An acceptor in a spherical valence band without spin–orbit coupling

The Luttinger parameters are γ₁ = 1 and γ₂ = γ₃ = 0.1. With spin-1 matrices J, in effective atomic units, H = 0.7p² − 0.3(p·J)² − 1/r. Enclose E, the second level with total angular momentum F = 3 and even parity, in the 3D continuum.

Bounds are rounded outwards (lower ones down, upper ones up), and each ε up to which W ≥ 0 is proved is rounded down. Gaps and percentages come from the printed numbers.

The bands' inverse masses are 0.8 and 1.4. The kinetic energy is ½p·Gp for a 9×9 matrix G, whose symmetric choice has eigenvalues 0.5 (×3), 1.1 (×5) and 2. The momenta commute, so 0.3iε_abc J_c can be added to G_ab for free, which makes them 0.8 (×8) and 2.6.

The kinetic energy is at least 0.4p², and the sector's second Coulomb level has n = 4, so E ≥ −1/(2·0.8·4²) ≥ −0.03907.

To prove E ≥ ε, show that H − ε has at most one negative eigenvalue. For a share t of the kinetic energy, write H − ε = [t(p² + λ²)/2 − 1/r] + W. The bracket is diagonal in the Sturmians, which are Coulomb functions with the common exponent λ and ⟨1/r⟩ = 1. Its entries are tλn − 1, with n = radial nodes + ℓ + 1, so only the first few are negative. W is a sum of squares ‖Xψ‖². Projecting each Xψ on a few Sturmians can only lower it, and leaves a finite matrix (Bazley–Fox).

Take t = 0.79, λ = 0.3 and ε = −0.03556, so that W = ½p·(G − 0.79)p + 0.00001. Drop the last term, which is positive. Let c₁ to c₈ be ψ's coefficients on (nℓ) = 3d, 4d, 5d, 5g, 6d, 6g, 7d, 7g. The bracket is nonnegative on all others, and on these it gives
  −0.289c₁² − 0.052c₂² + 0.185c₃² + 0.185c₄² + 0.422c₅² + 0.422c₆² + 0.659c₇² + 0.659c₈².
Projected on n ≤ 6, the term in p·(G − t)p adds
  0.1192(c₁ + 0.3846c₂ − 0.06321c₃ + 1.427c₄ − 0.1239c₅ + 0.5413c₆ − 0.06194c₇ + 0.2116c₈)²
  + 0.1321(c₂ + 0.4030c₃ − 0.07466c₄ − 0.3221c₅ + 1.408c₆ − 0.1610c₇ + 0.5502c₈)²
  + 0.1209(c₃ − 0.1852c₄ + 0.01302c₅ − 0.003735c₆ − 0.3996c₇ + 1.365c₈)²
  + 0.01678(c₄ + 0.2442c₆ − 0.03069c₈)²
  + 0.003833(c₅ − 0.2870c₆ + (2/3)c₇ − 0.6730c₈)²
  + 0.01455(c₆ + (√22/11)c₈)²
  + 0.001500(c₇)²
  + 0.01166(c₈)².
The sum has the diagonal −0.170, 0.0977, 0.328, 0.449, 0.441, 0.735, 0.685, 0.946. Eliminating c₈ down to c₁ gives the pivots 0.946, 0.678, 0.718, 0.435, 0.440, 0.279, 0.029, −0.243. With only one negative pivot, E ≥ −0.03556.

Now every square is projected on n ≤ N + 1. The upper bound is Rayleigh–Ritz's on n ≤ N, with its own λ, and both are checked in interval arithmetic.
N | functions | λ | t | lower | upper | gap/binding | seconds, given λ
4 | 2 | 0.3 | 0.76 | −0.03421 | −0.0293 | 0.15 | 0.08
5 | 4 | 0.3 | 0.75 | −0.03387 | −0.0307 | 0.095 | 0.08
7 | 8 | 0.3 | 0.74 | −0.033458 | −0.033329 | 0.0039 | 0.08
9 | 12 | 0.4 | 0.41 | −0.033411 | −0.0333901 | 6.3e-4 | 0.09
12 | 18 | 0.4 | 0.41 | −0.0334000 | −0.03339873 | 3.8e-5 | 0.1
16 | 26 | 0.5 | 0.26 | −0.033398899 | −0.033398831 | 2.0e-6 | 0.2
22 | 38 | 0.6 | 0.18 | −0.0333988504 | −0.0333988478 | 7.8e-8 | 0.1
The binding energy obeys 0.0333988478 ≤ −E ≤ 0.0333988504, and relative gaps use its lower end. The earlier lower bounds fall short of the best upper one by 17% (heaviest mass) and 6.5% (the worked projection).

At N = 12 and λ = 0.4, a small t leaves more Sturmians with tλn < 1, and a large t makes W ≥ 0 fail sooner:
t | 1/(tλ) | W ≥ 0 is proved up to ε = | lower
0.04 | 62.5 | −0.00320 | none found
0.1 | 25.0 | −0.00800 | none found
0.2 | 12.5 | −0.01600 | −0.0334012
0.41 | 6.10 | −0.03280 | −0.0334000
0.6 | 4.17 | −0.04800 | −0.0481

The best Ritz function's moments (uncertified) are ⟨1/r⟩ ≈ 0.0668, ⟨r⟩ ≈ 19.5 and ⟨p²⟩ ≈ 0.0772. The weights of ℓ = 2 and 4 are 0.9250 and 0.0750.

Other levels, bounded the same way:
sector | level | lower | upper | level − E ≥ | ≤
F = 1, even | 1 | −0.532246 | −0.532236 | −0.498848 | −0.498837
F = 2, odd | 1 | −0.130413 | −0.130408 | −0.097015 | −0.097009
F = 3, even | 1 | −0.057984 | −0.057983 | −0.024586 | −0.024584

Varying a factor on γ₂ and γ₃:
factor | binding at least | at most
0.3 | 0.031148 | 0.031150
0.6 | 0.031754 | 0.031756
0.9 | 0.032906 | 0.032908
1 | 0.033398 | 0.033399